Frustrating spins 1/2 and 1 on a 10-site fragment of the triangular lattice

Sites 1, 4, 6, 10 have spin s = 1; sites 2, 3, 5, 7, 8, 9 have spin s = 1/2. H = Σ J Sᵢ·Sⱼ over 18 bonds:
J = 1 on 1–2, 1–5, 2–6, 3–4, 3–6, 4–7, 5–6, 6–7, 6–8, 6–9, 8–10, 9–10
J = x on 2–3, 2–5, 3–7, 5–8, 7–9, 8–9
As x rises from 0, bound the first point x* at which the ground state's total spin changes.

Bounds are rounded outwards (lower ones down, upper ones up), and the intercepts and slopes of the states' lines are rounded up. Percentages come from the printed bounds.

Write H = A + xB. For x ≤ 0, Lieb–Mattis applies to the sublattices {1,4,6,10} and {2,3,5,7,8,9}, of spins 4×1 = 4 and 6×1/2 = 3, so S = 1. Let E be the lowest energy with S = 1, and F that of the other 7 sectors. Certified diagonalization (<0.1 s) gives, at x = 0:
S | multiplets | energy ≥ | slope ⟨B⟩ ≤
0 | 102 | −7.883 | 1.199
1 | 250 | −8.527 | 1.256
2 | 276 | −7.440 | 1.347
3 | 204 | −5.956 | 1.397
4 | 107 | −4.040 | 1.467
The 3 sectors left out have energy ≥ −1.763.

Split B into solvable pieces, with S(…) summing spins:
  0.5 S₂·S(3,5) ≥ −0.5×(1/2)×(1 + 1) = −0.5; likewise S₃·S(2,7), S₅·S(2,8), S₇·S(3,9), S₈·S(5,9) and S₉·S(7,8)
Pairs in several pieces get their full J: 2×0.5 = 1 on 2–3, 2–5 (and pairs equivalent by symmetry). So B ≥ −6×0.5 = −3. By Weyl, F ≥ −7.883 − 3x while E's state at x = 0 gives E ≤ −8.526 + 1.256x, so x* ≥ 0.643/4.256 ≥ 0.151.

E and F are concave, so they lie above their chords and below their states' lines ⟨A⟩ + x⟨B⟩. The spin holds while one of E's lines is under F's chords, and has changed once one of F's lines is under E's chords. A coarse scan first finds the spin changed at x = 3, so start there.
x = 3: E ≥ −8.974 with line −2.018 − 2.318x, and F ≥ −9.171 (S = 3) with line −2.918 − 2.084x.
  −8.526 + 1.256x minus F's chord is −0.643 at 0 and 4.413 at 3, so x* ≥ 3×0.643/5.056 ≥ 0.38.
  −2.918 − 2.084x minus E's chord is 5.609 at 0 and −0.196 at 3, so x* ≤ 3×5.609/5.805 ≤ 2.90.
x = 2: E ≥ −7.197 with line −5.121 − 1.037x, and F ≥ −7.097 (S = 3) with line −2.971 − 2.062x.
  −8.526 + 1.256x minus F's chord is −0.643 at 0 and 1.083 at 2, so x* ≥ 2×0.643/1.726 ≥ 0.74.
  −2.971 − 2.062x minus E's chord is 0.102 at 2 and −0.183 at 3, so x* ≤ 2 + 1×0.102/0.285 ≤ 2.36.
x = 1: E ≥ −7.394 with line −8.326 + 0.933x, and F ≥ −6.813 (S = 0) with line −7.67 + 0.858x.
  [0, 1] is safe: at worst, where two of E's lines meet at 0.2/0.323, −7.748 < −7.221.
  −8.326 + 0.933x minus F's chord is −0.58 at 1 and 0.637 at 2, so x* ≥ 1 + 1×0.58/1.217 ≥ 1.47.
x = 1.7: E ≥ −7.024 with line −6.807 − 0.126x, and F ≥ −6.798 (S = 2) with line −5.485 − 0.772x.
  [1, 1.7] is safe: at worst, where two of E's lines meet at 1.519/1.059, −6.987 < −6.804.
  [1.7, 2] is safe: at worst, where two of E's lines meet at 1.686/0.911, −7.040 < −6.949.
  −5.121 − 1.037x minus F's chord is −0.098 at 2 and 0.939 at 3, so x* ≥ 2 + 1×0.098/1.037 ≥ 2.09.
x = 2.5: E ≥ −7.967 with line −3.3581 − 1.8435x, and F ≥ −8.1308 (S = 3) with line −2.9425 − 2.0752x.
  −5.121 − 1.037x minus F's chord is −0.098 at 2 and 0.4173 at 2.5, so x* ≥ 2 + 0.5×0.098/0.5153 ≥ 2.095.
  −2.9425 − 2.0752x minus E's chord is 0.1041 at 2 and −0.1635 at 2.5, so x* ≤ 2 + 0.5×0.1041/0.2676 ≤ 2.195.
x = 2.15: E ≥ −7.3824 with line −4.3441 − 1.4131x, and F ≥ −7.4059 (S = 3) with line −2.9622 − 2.0667x.
  −4.3441 − 1.4131x minus F's chord is −0.0733 at 2 and 0.023635 at 2.15, so x* ≥ 2 + 0.15×0.0733/0.096935 ≥ 2.1134.
  −2.9622 − 2.0667x minus E's chord is 0.1014 at 2 and −0.023205 at 2.15, so x* ≤ 2 + 0.15×0.1014/0.124605 ≤ 2.1221.
x = 2.12: E ≥ −7.3409 with line −4.4828 − 1.3481x, and F ≥ −7.3439 (S = 3) with line −2.964 − 2.0659x.
  −4.4828 − 1.3481x minus F's chord is −0.082 at 2 and 0.003128 at 2.12, so x* ≥ 2 + 0.12×0.082/0.085128 ≥ 2.1155.
  −2.964 − 2.0659x minus E's chord is 0.1012 at 2 and −0.002808 at 2.12, so x* ≤ 2 + 0.12×0.1012/0.104008 ≤ 2.1168.

So 2.1155 ≤ x* ≤ 2.1168. The width is 0.061% of the lower end, and Weyl's bound reached 7.1% of that end. To first order in x, S = 0 would cross at (−7.883 + 8.527)/(1.256 − 1.199) ≈ 11.3. Classical spins start to cant near 1.00. Further diagonalization finds a ground state with S = 3 at x = 2.13 and 3; S = 1 at x = 5 and 10.